Free energy of a five-colour vertex model on the square lattice

Each edge of the infinite square lattice has one of the colours a, b, c, d, e. Counting the distinct colours on its four edges, a vertex has Boltzmann weight 2 with one colour, two colours or three colours; 1 with four colours. Bound κ = lim Z^(1/N), where Z sums these weights on a rectangle of N vertices, with the outgoing edges free. The free energy per vertex is −kT ln κ.

Bounds are rounded outwards (lower ones down, upper ones up), and the gaps between them come from the printed numbers.

Let λₙ and μₙ be the growth factors of Z per row on an open strip and on a cylinder, with rows of n vertices. Building Z column by column instead uses a matrix S that is symmetric, because the weights are mirror symmetric. Rayleigh's principle for S, with half of a strip as trial vector, gives κ^(n−m) ≥ λₙ/λₘ for even m < n, and tr Sⁿ gives κⁿ ≤ μₙ for even n (Calkin–Wilf).

Each growth factor is the top eigenvalue of a transfer matrix T, in which a row stands for the n edges that lead to the next. Rows equivalent under spatial symmetry or any permutation of the states form one class. Entry (i, j) sums the weights of all rows of class j that can follow one of class i.

With no vertices a row is one free edge, so λ₀ = 5.
Strip of 1, on a alone: λ₁ = 226.
Strip of 2, on aa, ab: T = [2068 8176; 2044 8164], so λ₂ = 5116 + 8√406282 ≈ 10215.
Cylinder of 2, joined both ways round, on aa, ab: T = [428 1640; 410 1634], so μ₂ = 1031 + √1036009 ≈ 2048.8.
Strip of 3, on aaa, aab, aba, abc: T = [18952 149504 74176 221664; 18688 148688 73816 221520; 18544 147632 73960 220992; 18472 147680 73664 221240] maps (2, 2, 2, 2) to (928592, 925424, 922256, 922112), so 922112/2 ≤ λ₃ ≤ 928592/2. Numerically, λ₃ ≈ 461729.
Cylinder of 3, on aaa, aab, abc: T = [3824 44952 44352; 3746 44514 44244; 3696 44244 44196] maps (2, 2, 2) to (186256, 185008, 184272), so 184272/2 ≤ μ₃ ≤ 186256/2. Numerically, μ₃ ≈ 92353.

Each eigenvalue lies between a Rayleigh quotient and the largest ratio (Tv)ᵢ/vᵢ of a positive vector (Collatz–Wielandt), and what follows uses those enclosures unrounded, or the exact values. The table takes the best m, and gives the least gap so far in ln κ over the estimated entropy, Δ ≈ 3.19 per vertex. The times at n = 3 and 5 include finding μₙ.
n | m | κ ≥ | κ ≤ | gap/Δ | time
1 | 0 | 45.2000 | – | – | <0.01 s
2 | 0 | 45.2000 | 45.2642 | 0.044% | <0.01 s
3 | 2 | 45.2000 | – | 0.044% | 0.02 s
4 | 2 | 45.200090 | 45.200113 | 1.6×10⁻⁵% | 0.09 s
5 | 4 | 45.200090 | – | 1.6×10⁻⁵% | 0.5 s
6 | 4 | 45.200090112 | 45.200090124 | 8.3×10⁻⁹% | 2 s

Altogether 3.81109908046 ≤ ln κ ≤ 3.81109908074. With all weights raised to the powers 1 ∓ 0.00005, μ₆ gives κ ≤ 45.198689974 and κ ≤ 45.201490322. As ln κ is convex in that power, chords to κ ≥ 45.200090112 bound its slope, the mean log weight per vertex: 0.619538 ≤ ⟨ln w⟩ ≤ 0.619552. So the entropy has 3.191547 ≤ ln κ − ⟨ln w⟩ ≤ 3.191562.